A sum of squares for an interacting p-wave superconductor on a star with three arms

The c are fermion operators, and n = c†c. The number of particles is free. Enclose the lowest eigenvalue E₀ of
  (a) H = −2n₁ − 2n₂ − 2n₃ − 2n₄ − n₁n₂ − n₁n₃ − n₁n₄ + (c₂c₁ + c₃c₁ + c₄c₁ − 2c†₁c₂ − 2c†₁c₃ − 2c†₁c₄ + h.c.)
  (b) H = −2n₁ − 2n₂ − 2n₃ − 2n₄ + 2n₁n₂ + 2n₁n₃ + 2n₁n₄ + (c₂c₁ + c₃c₁ + c₄c₁ − 3c†₁c₂ − 3c†₁c₃ − 3c†₁c₄ + h.c.)

Bounds are rounded outwards (lower ones down, upper ones up). Unless stated otherwise, percentages come from the rounded numbers as printed.

(a) The aim is to write the energy as a constant plus squares A†A, whose means cannot be negative. H is unchanged by complex conjugation and the site permutations (2 3 4) and (2 3). Average the ground state over the group that these generate, and write ≃ between operators that then have equal means. Then H ≃ −2n₁ − 6n₂ + 6c₂c₁ − 12c†₁c₂ − 3n₁n₂. Take
  A₁ = n₁c†₄
    A₁†A₁ = n₁ − n₁n₄ ≃ n₁ − n₁n₂
  A₂ = 16c†₁ + 16c†₃ − 3n₁c₂ − 2n₁c₃ − 2n₁c₄ + n₁c†₃ + n₁c†₄ + 2n₃c₁
    A₂†A₂ = 512 − 222n₁ − 256n₃ + 9n₁n₂ − 25n₁n₃ + 3n₁n₄ + (48c₂c₁ + 64c₃c₁ + 32c₄c₁ − 272c†₁c₃ − 16c†₁c₄ − 51n₁c₃c₂ − 3n₁c₄c₂ + 32n₁c₄c₃ + 6n₁c†₂c₃ + 6n₁c†₂c₄ − 13n₁c†₃c₄ + h.c.) ≃ 512 − 222n₁ − 256n₂ + 288c₂c₁ − 576c†₁c₂ − 13n₁n₂ − 2n₁c†₂c₃
Let W = 126A₁†A₁ + A₂†A₂, and compare it with the energy term by term:
operator | coefficient in W | in 48H
c†₁c₂ | −576 | −576
c₂c₁ | 288 | 288
n₁n₂ | 126·(−1) − 13 = −139 | −144
n₁ | 126 − 222 = −96 | −96
n₂ | −256 | −288
n₁c†₂c₃ | −2 | 0
1 | 512 | 0
So 48H ≃ W − 512 − 32n₂ − 5n₁n₂ + 2n₁c†₂c₃. As ⟨W⟩ ≥ 0 and products of n's have means in [0, 1] and the other terms in [−½, ½], E₀ ≥ (−512 − 32 − 5 − 1)/48 = −275/24 ≥ −11.4584.

For an upper bound, take the state (unnormalized; a ket lists its sites' occupations, and its own creation operators stand in the order of those sites):
  |0110⟩ − |0101⟩ + |0011⟩ − 7|1111⟩ on sites 1, 2, 3 and 4, with ⟨c†₁c₂⟩ = ⟨c†₁c₃⟩ = ⟨c†₁c₄⟩ = 0, ⟨c₂c₁⟩ = ⟨c₃c₁⟩ = ⟨c₄c₁⟩ = −7/52, ⟨n₁n₂⟩ = ⟨n₁n₃⟩ = ⟨n₁n₄⟩ = ⟨n₁⟩ = 49/52, ⟨n₂⟩ = ⟨n₃⟩ = ⟨n₄⟩ = 51/52
This gives 0 from the hopping, 6·(−7/52) = −21/26 from the pairing, −3·(49/52) = −147/52 from the interaction and −2·(49/52) − 6·(51/52) = −101/13 from the site terms. So ⟨H⟩ = −593/52 ≤ −11.4038.

Hence −11.4584 ≤ E₀ ≤ −11.4038, a gap of 6.8% of the energy that the trial state gains by hopping and pairing (0.808). Numerically (uncertified) E₀ ≈ −11.4051, so the lower bound has 98% of the slack. Of the unrounded lower bound's slack in the ground state, in shares rounded to add up, the squares in turn hold 0%, 29%, and the leftover terms 71%.

(b) Average as before. Then H ≃ −2n₁ − 6n₂ + 6c₂c₁ − 18c†₁c₂ + 6n₁n₂. Take
  A₁ = 5c₁ − 2c₂ − 2c₃ − 2c₄ + 2c†₄ + 2n₁c₂ + 2n₁c₃ + 2n₁c₄ − 2n₁c†₄
    A₁†A₁ = 4 + 21n₁ + 4n₂ + 4n₃ − 4n₁n₂ − 4n₁n₃ + (10c₄c₁ − 4c₄c₂ − 4c₄c₃ − 10c†₁c₂ − 10c†₁c₃ − 10c†₁c₄ + 4c†₂c₃ + 4c†₂c₄ + 4c†₃c₄ + 4n₁c₄c₂ + 4n₁c₄c₃ − 4n₁c†₂c₃ − 4n₁c†₂c₄ − 4n₁c†₃c₄ + h.c.) ≃ 4 + 21n₁ + 8n₂ + 20c₂c₁ − 60c†₁c₂ + 24c†₂c₃ − 8n₁n₂ − 24n₁c†₂c₃
  A₂ = 7c†₁c†₂ + 4c†₁c†₃ (a Q condition, as squares of pairs c†c† are called)
    A₂†A₂ = 65 − 65n₁ − 49n₂ − 16n₃ + 49n₁n₂ + 16n₁n₃ − (28c†₂c₃ − 28n₁c†₂c₃ + h.c.) ≃ 65 − 65n₁ − 65n₂ − 56c†₂c₃ + 65n₁n₂ + 56n₁c†₂c₃
Let W = 7A₁†A₁ + 3A₂†A₂:
operator | in W | in 24H
c†₁c₂ | 7·(−60) = −420 | −432
c₂c₁ | 7·20 = 140 | 144
n₁n₂ | 7·(−8) + 3·65 = 139 | 144
n₁ | 7·21 + 3·(−65) = −48 | −48
n₂ | 7·8 + 3·(−65) = −139 | −144
c†₂c₃ | 7·24 + 3·(−56) = 0 | 0
n₁c†₂c₃ | 7·(−24) + 3·56 = 0 | 0
1 | 7·4 + 3·65 = 223 | 0
So 24H ≃ W − 223 − 5n₂ + 4c₂c₁ − 12c†₁c₂ + 5n₁n₂. Thus E₀ ≥ (−223 − 5 − 2 − 6)/24 = −59/6 ≥ −9.8334.

For an upper bound, take the state:
  2|1110⟩ − 2|1101⟩ + 2|1011⟩ + 5|0111⟩ on sites 1, 2, 3 and 4, with ⟨c†₁c₂⟩ = ⟨c†₁c₃⟩ = ⟨c†₁c₄⟩ = 10/37, ⟨c₂c₁⟩ = ⟨c₃c₁⟩ = ⟨c₄c₁⟩ = 0, ⟨n₁n₂⟩ = ⟨n₁n₃⟩ = ⟨n₁n₄⟩ = 8/37, ⟨n₁⟩ = 12/37, ⟨n₂⟩ = ⟨n₃⟩ = ⟨n₄⟩ = 33/37
This gives −18·(10/37) = −180/37 from the hopping, 0 from the pairing, 6·(8/37) = 48/37 from the interaction and −2·(12/37) − 6·(33/37) = −6 from the site terms. So ⟨H⟩ = −354/37 ≤ −9.5675.

Hence −9.8334 ≤ E₀ ≤ −9.5675, a gap of 5.5% of the energy that the trial state gains by hopping and pairing (4.865). Numerically E₀ ≈ −9.5678, so the lower bound has over 99% of the slack. The squares hold under 1%, 0%, and the leftover terms over 99%.